Free energy of the Ising antiferromagnet on the triangular lattice

The infinite triangular lattice has a site at each integer (x,y). Bonds join sites that differ by (1,0), (0,1) or (1,−1). Each site has a spin + or −, and δᵢⱼ is 1 for equal spins and 0 otherwise. The Boltzmann weight has a factor (2/3)^δᵢⱼ for each bond. Up to a shift of the energy's zero, that is H = −ΣJσᵢσⱼ with βJ = −0.203. Z sums these weights on a box of N sites with free boundaries. Bound p = lim (ln Z)/N, which is −βf per site.

Bounds are rounded outwards (lower ones down, upper ones up). Gaps and percentages come from the printed numbers.

The best product state found is uniform. By Gibbs–Bogoliubov, p is at least any state's entropy plus its mean log weight, here ln 2 + (3/2) ln(2/3), so p ≥ 0.0849.

Order the sites by y, then x, and write the weight as a product of one factor W per site, which depends on that site and on a few earlier ones, its shield. Summing over the last site turns its W into a number R(shield), and so on backwards, so each site multiplies Z by between min R and max R. Moving a positive factor from some sites in one W to their translates in another leaves p unchanged, and can make R more even. Site 0 is the origin, and its shield is the first k of 1, 2, … = (−1,0), (1,−1), (0,−1), (2,−1), (3,−1), (−2,0), (4,−1), (−3,0), (5,−1), (−4,0), (6,−1), (−5,0), (7,−1). Shield states are listed up to reversing all spins.

With nothing moved, only the sites that interact with site 0 matter.
W = (2/3)^(δ₀₁ + δ₀₂ + δ₀₃), so R(+++) = 8/27 + 1 = 35/27, R(++−) = R(+−+) = R(+−−) = 4/9 + 2/3 = 10/9.
Hence 10/9 ≤ e^p ≤ 35/27, and 0.105 ≤ p ≤ 0.260.

At k = 3, move factors from 1,3 to 0,2 and 2,3 to 0,1.
W = (2/3)^(δ₀₁ + δ₀₂ + δ₀₃) · (15/14)^(δ₀₁ + δ₀₂ − δ₁₃ − δ₂₃), so R(+++) = 8/27 + 196/225 = 788/675, R(++−) = 25/49 + 2/3 = 173/147, R(+−+) = R(+−−) = 4/9 + 2/3 = 10/9.
Hence 10/9 ≤ e^p ≤ 173/147, and 0.105 ≤ p ≤ 0.163.

At k = 4, move factors from 1,2 to 0,4; 1,3 to 0,2; 2,3 to 0,1 and 2,4 to 1,0.
W = (2/3)^(δ₀₁ + δ₀₂ + δ₀₃) · (22/21)^(δ₀₄ − δ₁₂) · (47/44)^(δ₀₂ − δ₁₃) · (43/40)^(δ₀₁ − δ₂₃) · (139/140)^(δ₀₁ − δ₂₄), so R(++++) = 1.134, R(+++−) = 0.281 + 0.871 = 1.152, R(++−+) = 1.151, R(++−−) = 1.150, R(+−++) = 0.465 + 0.667 = 1.132, R(+−+−) = 1.151, R(+−−+) = 1.135, R(+−−−) = 1.133.
Hence, rounding outwards, 1.131 ≤ e^p ≤ 1.152, and 0.123 ≤ p ≤ 0.142.

At k = 5, move factors from 1,2 to 0,4; 1,3 to 0,2; 1,4 to 0,5; 2,3 to 0,1 and 2,4 to 1,0.
W = (2/3)^(δ₀₁ + δ₀₂ + δ₀₃) · (37/35)^(δ₀₄ − δ₁₂) · (46/43)^(δ₀₂ − δ₁₃) · (98/99)^(δ₀₅ − δ₁₄) · (63/59)^(δ₀₁ − δ₂₃) · (101/102)^(δ₀₁ − δ₂₄), so R(+++++) = 1.141, R(++++−) = 1.136, R(+++−+) = 1.150, R(+++−−) = 1.144, R(++−++) = 0.508 + 0.643 = 1.151, R(++−+−) = 1.150, R(++−−+) = 1.137, R(++−−−) = 1.135, R(+−+++) = 1.138, R(+−++−) = 1.136, R(+−+−+) = 1.151, R(+−+−−) = 1.148, R(+−−++) = 1.148, R(+−−+−) = 1.150, R(+−−−+) = 0.660 + 0.475 = 1.135, R(+−−−−) = 1.137.
Hence, rounding outwards, 1.135 ≤ e^p ≤ 1.152, and 0.126 ≤ p ≤ 0.142.

Next, arbitrary moved factors are optimized for each side separately, the lower one by a local search. The upper bound is then the Markov entropy decomposition, which replaces the entropy per site by that of a site given its shield. Gaps are relative to Δ = p − 0.0849, the gain over uniformly random states, which is 0.0487 at the midpoint of the best bounds.
k | shield states | p ≥ | p ≤ | gap/Δ | time
3 | 4 | 0.105 | 0.160 | 113% | 0.07 s
4 | 8 | 0.1288 | 0.1380 | 19% | 0.08 s
5 | 16 | 0.1288 | 0.1373 | 17% | 0.08 s
6 | 32 | 0.1329 | 0.1342 | 2.7% | 0.1 s
7 | 64 | 0.1329 | 0.1342 | 2.7% | 0.1 s
9 | 256 | 0.13349 | 0.13362 | 0.27% | 0.2 s
11 | 1,024 | 0.1335507 | 0.1335584 | 0.016% | 0.7 s
13 | 4,096 | 0.1335539 | 0.1335552 | 0.0027% | 11 s

Adding (−2,0) at k = 6 divides the gap by 6.5, while adding (4,−1) at k = 7 doesn't change it to the digits shown. The Bethe approximation, 0.1462, lies 26% of Δ above the best upper bound. At k = 9, the upper bound is 0.260 with nothing moved, no better with one-site factors, 0.13389 with pairs, no better with triples and 0.13362 with four-site factors, as with all factors.

The local distribution that attains the k = 13 upper bound has, uncertified, ⟨δᵢⱼ⟩ = 0.428, against 0.500 in the product state. With the weight (2/3)^(δᵢⱼ) changed to w^(δᵢⱼ), w = 1000/1503 gives p ≤ 0.1309876 and w = 167/250 gives p ≤ 0.1361242. As p is convex in ln w, with slope 3⟨δᵢⱼ⟩, chords to p ≥ 0.1335539 prove 0.42814 ≤ ⟨δᵢⱼ⟩ ≤ 0.42882, averaged over bonds. For the entropy s = p − 3⟨δᵢⱼ⟩ ln(2/3) that means 0.65434 ≤ s ≤ 0.65517, out of ln 2 = 0.693.